The monomer–dimer gas on the trilayer square lattice with two types of bond

The infinite trilayer square lattice has sites A, B and C in each cell (r₁,r₂). With a bare letter meaning cell 0, the bonds of type 1 are the translates of A–A(1,0), A–A(0,1), B–B(1,0), B–B(0,1), C–C(1,0) and C–C(0,1); those of type 2 are the translates of A–B and B–C. Dimers cover bonds, no two sharing a site, with activity 2z on type 1 and z on type 2, where z = 1/2. Bound the pressure p = lim (ln Z)/N per site.

Bounds are rounded outwards (lower ones down, upper ones up). Gaps and percentages come from the printed numbers.

By Heilmann–Lieb the matching polynomial's roots are real, with squares x ≤ 4×9 = 36, as a path continues along bonds of total weight at most 9. So p is the mean of g(x) = ½ ln(1 + (1/2)x), whose derivatives alternate in sign. By Godsil, ⟨xᵏ⟩ counts closed walks of length 2k on the tree of self-avoiding paths, each outward step weighted by its activity over z.

From A or C, the paths of 1, 2, … steps weigh 9, 65, 480, 3432, 25064, and the closed walks of 2, 4, … steps 9, 9² + 4×2×7 + 9 = 146, 9³ + 2×9×65 + 4×2×7² + 9² + 480 = 2852, then 61224 and 1393248.
From B, the paths of 1, 2, … steps weigh 10, 80, 624, 4592, 33664, and the closed walks of 2, 4, … steps 10, 10² + 4×2×8 + 2×8 = 180, 10³ + 2×10×80 + 4×2×8² + 2×8² + 624 = 3864, then 90256 and 2214272.
With seven rings of 4 bonds per cell, of total weight 64, the mean first departs from that on the tree of all non-reversing paths at k = 4: 71072 − 8×64/3 = 212704/3.

For k = 0, 1, …, the moments mₖ = ⟨xᵏ⟩ begin 1, 28/3, 472/3, 9568/3, 212704/3, 5000768/3, 122096320/3, 3063479552/3. The means of (36 − x)xᵏ begin 80/3, 536/3, 7424/3, 131744/3, 2656576/3, 57931328/3.

A Gauss, Radau or Lobatto rule replaces the spectrum by a few weighted nodes with the same moments up to order K, fixing none, one or both ends of x's range as nodes. The others are the roots of a polynomial that is orthogonal under the weight which vanishes at those ends. The rule integrates a Hermite interpolant of g, whose remainder has one sign, so rules with a node at 0 give lower bounds and the others upper bounds.
K = 1: Lobatto gives (20/27) g(0) + (7/27) g(36), so p ≥ 0.381.
   Gauss gives g(28/3), so p ≤ 0.868.
K = 2: Radau gives (79/177) g(0) + (98/177) g(118/7), so p ≥ 0.621.
   Radau gives (800/879) g(67/10) + (79/879) g(36) ≈ 0.6690 + 0.1323, so p ≤ 0.802.
K = 3: Lobatto gives 0.3824 g(0) + 0.5824 g(928/67) + (235/6678) g(36) ≈ 0 + 0.6028 + 0.0518, so p ≥ 0.654.
   Gauss, from the roots of 79x² − 1936x + 5640, gives 0.6645 g(3.379) + 0.3355 g(21.13) ≈ 0.329 + 0.411, so p ≤ 0.740.
K = 4: Radau, from the roots of 235x² − 7498x + 46092, gives 0.2839 g(0) + 0.4949 g(8.313) + 0.2212 g(23.59) ≈ 0 + 0.4059 + 0.2819, so p ≥ 0.687.
   Radau, from the roots of 1597x² − 34168x + 80724, gives 0.6007 g(2.704) + 0.3851 g(18.69) + 0.01422 g(36) ≈ 0.257 + 0.450 + 0.021, so p ≤ 0.728.
K = 5: Lobatto, from the roots of 60543x² − 1741630x + 9241948, gives 0.2558 g(0) + 0.4709 g(7.019) + 0.2674 g(21.75) + 0.005924 g(36) ≈ 0 + 0.3546 + 0.3308 + 0.0087, so p ≥ 0.694.
   Gauss, from the roots of 29439x³ − 1163414x² + 11266460x − 16000608, gives 0.47787 g(1.709) + 0.36906 g(12.64) + 0.15307 g(25.18) ≈ 0.148 + 0.367 + 0.200, so p ≤ 0.715.

Gaps are relative to the last row's midpoint, p ≈ 0.706, and K = 9 is skipped.
K | p ≥ | p ≤ | gap/p
6 | 0.701 | 0.712 | 1.6%
7 | 0.7028 | 0.7084 | 0.79%
8 | 0.7047 | 0.7077 | 0.42%
10 | 0.70564 | 0.70650 | 0.12%
11 | 0.70576 | 0.70623 | 0.067%
These rules and 11 exact moments took 1 s. The Mayer series begins 7/3 − 59/6 + 598/9 − 6647/12 ≈ −495.0, with growing terms. At K = 8, knowing only x ≤ 72 gives p ≤ 0.7081, and having no ceiling p ≤ 0.7084, which multiply the gap by 1.1 and 1.2.

The covered share of the sites is ρ = ⟨zx/(1 + zx)⟩. Its derivatives in x alternate too, and the rules without the top node are Padé approximants. These are the first few.
ρ ≤ 28z/(3 + 28z) ≤ 0.8236
ρ ≥ 196z/(21 + 354z) ≥ 0.4949
ρ ≤ (2212z + 16920z²)/(237 + 5808z + 16920z²) ≤ 0.7240
ρ ≥ (6580z + 99024z²)/(705 + 22494z + 138276z²) ≥ 0.6028
ρ ≤ (824292z + 18680384z² + 48001824z³)/(88317 + 3490242z + 33799380z² + 48001824z³) ≤ 0.6806
K = 11 gives 0.6522 ≤ ρ ≤ 0.6552. The Bethe approximation, which ignores rings, gives p ≈ 0.70497, and that lies 0.11% of p below the lower bound.